Casimir bounds for a Heisenberg magnet on an infinite decorated chain of three sites per cell

Site i has spin sᵢ and spin vector Sᵢ (ħ = 1). H is the sum of h over all shifts of the site numbers by multiples of 3. Enclose the ground-state energy per cell, e₀, for
  (a) h = S₁·S₂ + S₁·S₃ − S₁·S₄ + S₂·S₃ + 3S₃·S₅, with all spins 1/2
  (b) h = S₁·S₂ + S₁·S₃ + S₁·S₄ + S₂·S₃ + 5S₃·S₅, with all spins 1/2
  (c) h = 3S₁·S₂ + 3S₁·S₃ + 3S₁·S₄ − S₂·S₃ − S₃·S₅, with all spins 1/2
  (d) h = S₁·S₂ + S₁·S₃ + S₁·S₄ + S₂·S₃ + S₃·S₅, with spin 1/2 on sites 1 and 3; 5/2 on site 2

Bounds are rounded outwards (lower ones down, upper ones up). Percentages come from the rounded numbers as printed.

(a) Giving each term its own lowest eigenvalue, e₀ ≥ −19/4. Larger blocks can do better, and the addition of angular momenta solves some of them. Translates of a term count as the same term.

If the spins of two groups of sites add up to p ≥ q, the scalar product of their spin vectors is at least −q(p + 1). Allowing stars (a site with some of its neighbours), write h as the sum of the left sides in
  −S₁·S₄ ≥ −1/4
  S₅·S₃ ≥ −(1/2)·(3/2) = −3/4
  S₅·(S₃ + S₄) ≥ −(1/2)·2 = −1
  S₃·(S₁ + S₂ + S₅) ≥ −(1/2)·(5/2) = −5/4
The shared terms add up: 1 + 1 + 1 = 3 for S₃·S₅. So e₀ ≥ −13/4 = −3.25. Allowing fully connected groups gains nothing. Allowing bipartite blocks (two groups with every bond between them) gains nothing.

For an upper bound, take the state, repeated every three sites, with
  the singlet S₃·S₅ = −3/4
  S₁ᶻ = 1/2
A bond between separate factors of the state gives ⟨Sᵢᶻ⟩⟨Sⱼᶻ⟩. This gives ⟨h⟩ = −(1/2)·(1/2) + 3·(−3/4) = −5/2 = −2.5.

Hence −3.25 ≤ e₀ ≤ −2.5, a gap of 30% of the trial energy's depth below the spectrum's mean (at 0). A ring of 12 sites gives −2.583 (uncertified).

(b) Term by term, e₀ ≥ −27/4.

Allowing stars, write h as the sum of the left sides in
  4S₅·S₃ ≥ −4·(1/2)·(3/2) = −3
  (1/2)S₄·(S₁ + S₅ + S₆ + S₇) ≥ −(1/2)·(1/2)·3 = −3/4
  (1/2)S₅·(S₃ + S₄ + S₆) ≥ −(1/2)·(1/2)·(5/2) = −5/8
  (1/2)S₃·(S₁ + S₂ + S₅) ≥ −5/8
Here 4 + 1/2 + 1/2 = 5 for S₃·S₅; (1/2)·2 = 1 for S₁·S₄; 1/2 + 1/2 = 1 for S₁·S₂, S₁·S₃, S₂·S₃. So e₀ ≥ −5. Allowing fully connected groups gains nothing. Allowing bipartite blocks gains nothing.

For an upper bound, take the state, repeated every six sites, with
  the singlets S₁·S₄ = S₃·S₅ = S₆·S₈ = −3/4
Two cells give e₀ ≤ [−3/4 + 5·(−3/4) + 5·(−3/4)]/2 = −33/8 = −4.125.

Hence −5 ≤ e₀ ≤ −4.125, a gap of 21% of the trial energy's depth below the spectrum's mean (at 0). A ring of 12 sites gives −4.367.

(c) Term by term, e₀ ≥ −29/4.

Allowing stars, write h as the sum of the left sides in
  −S₂·S₃ ≥ −1/4
  −S₃·S₅ ≥ −1/4
  (3/2)S₁·(S₂ + S₃) ≥ −(3/2)·(1/2)·2 = −3/2
  (3/2)S₄·(S₁ + S₅ + S₆ + S₇) ≥ −(3/2)·(1/2)·3 = −9/4
Here 3/2 + 3/2 = 3 for S₁·S₂, S₁·S₃; (3/2)·2 = 3 for S₁·S₄. So e₀ ≥ −17/4 = −4.25. Allowing fully connected groups gains nothing. Allowing bipartite blocks gains nothing.

For an upper bound, take the state, repeated every three sites, with
  S₂ + S₃ (spin 1) and S₁ coupled to spin 1/2 up, with scalar product −1 and ⟨S₁ᶻ⟩ = −1/6, ⟨S₂ᶻ⟩ = ⟨S₃ᶻ⟩ = 1/3
In a group of sites at its largest spin p, Sᵢ acts as sᵢ/p times the group's spin, and an inner bond gives sᵢsⱼ. The moments follow from a rule: if spins p and q are coupled to total spin S with Sᶻ = S, the first has the mean z component [S(S+1) + p(p+1) − q(q+1)]/(2S + 2). This gives ⟨h⟩ = 3·(−1/2) + 3·(−1/2) + 3·(−1/6)·(−1/6) − 1/4 − (1/3)·(1/3) = −59/18 ≤ −3.2777.

Hence −4.25 ≤ e₀ ≤ −3.2777, a gap of 30% of the trial energy's depth below the spectrum's mean (at 0). A ring of 12 sites gives −3.480.

(d) Term by term, e₀ ≥ −27/4.

Allowing stars, write h as the sum of the left sides in
  (1/2)S₁·S₂ ≥ −(1/2)·(1/2)·(7/2) = −7/8
  (1/2)S₄·(S₁ + S₅ + S₆ + S₇) ≥ −(1/2)·(1/2)·5 = −5/4
  (1/2)S₃·(S₂ + S₅) ≥ −(1/2)·(1/2)·6 = −3/2
  (1/2)S₃·(S₁ + S₂ + S₅) ≥ −(1/2)·(1/2)·(13/2) = −13/8
Here 1/2 + 1/2 = 1 for S₁·S₂, S₁·S₃, S₂·S₃, S₃·S₅; (1/2)·2 = 1 for S₁·S₄. So e₀ ≥ −21/4 = −5.25. Allowing fully connected groups gains nothing. Allowing bipartite blocks gains nothing.

For an upper bound, take the state, repeated every three sites, with
  S₃ + S₄ (spin 1) and S₅ coupled to spin 3/2 up, with scalar product −7/2 and ⟨S₃ᶻ⟩ = ⟨S₄ᶻ⟩ = −3/10, ⟨S₅ᶻ⟩ = 21/10
This gives ⟨h⟩ = −7/4 + (−3/10)·(−3/10) + (−3/10)·(−3/10) + (21/10)·(−3/10) − 7/4 = −3.95.

Hence −5.25 ≤ e₀ ≤ −3.95, a gap of 33% of the trial energy's depth below the spectrum's mean (at 0). A ring of 9 sites gives −4.358.